Ground state of 4 logarithmic charges on the half-line x > −6 beside 2 fixed charges

4 classical unit charges move on the half-line x > −6, with the pair energy −ln|x − x′|. Each also has the energy U(x) = x − 3 ln|x + 6| − 2 ln|x|, from a uniform field, a charge 3 fixed at −6 and a charge 2 fixed at 0. Find the lowest energy E₀, and how many charges lie on each side of 0.

Bounds, including the cost of any other n, are rounded outwards (lower ones down, upper ones up). Gaps come from the printed bounds.

With the order fixed, and the number n of charges left of 0, every term is convex, so the energy lies above its tangent plane and a stationary point is that sector's minimum. Following Stieltjes, let y = Π(x − x_i). The force on x_i from the other mobile charges is y″/(2y′), and must equal U′ = 1 − 3/(x + 6) − 2/x. So (x² + 6x)y″ + (−2x² − 2x + 24)y′ vanishes at all 4 zeros of y, and is a multiple of y. The leading power fixes the factor as −8x + λ, with λ still free.

Moving −8xy to the left leaves a tridiagonal eigenvalue problem for λ:
1 ↦ 8x
x ↦ 6x² − 2x + 24
x² ↦ 4x³ − 2x² + 60x
x³ ↦ 2x⁴ + 108x²
x⁴ ↦ 4x⁴ + 168x³
The leading minors of λ minus this matrix, by the three-term recursion, are
λ
λ² + 2λ − 192
λ³ + 4λ² − 548λ − 384
λ⁴ + 4λ³ − 980λ² − 1248λ + 82944
λ⁵ − 1332λ³ + 1328λ² + 272064λ − 202752

The last has 5 real roots. Each gives a y with a different n, as isolating its zeros in interval arithmetic shows, so every sector is covered. Σx and E use the unrounded zeros.
λ | Σx | zeros | n | E, at least
−33.529 | 18.765 | 1.297, 3.015, 5.448, 9.004 | 0 | −27.7010
−15.579 | 9.79 | −4.348, 1.917, 4.332, 7.888 | 1 | −34.5642
0.745 | 1.628 | −4.73, −3.347, 3.038, 6.667 | 2 | −38.0327
16.215 | −6.108 | −4.941, −3.864, −2.446, 5.143 | 3 | −38.429526
32.149 | −14.075 | −5.09, −4.191, −3.064, −1.73 | 4 | −35.7324
Each sector attains its E, so −38.429526 ≤ E₀ ≤ −38.429525, with n = 3. Any other n costs at least 0.39 more. For n = 3, y ≈ x⁴ + 6.108x³ − 17.24x² − 162.3x − 240.2.

Cluster bounds, for comparison. Averaging over all subsets of m charges, E is 12/(m(m − 1)) times the mean energy of a subset in the weaker field tU, with t = (m − 1)/3. The same equation gives a subset's minimum. The last column is the gap per pair, relative to the unit coupling.
m | t | best positions | minimum | factor | lower bound | gap
2 | 1/3 | −4.32, 4.961 | −6.97068 | 6 | −41.825 | 57%
3 | 2/3 | −4.762, −3.001, 5.098 | −19.87781 | 2 | −39.756 | 22%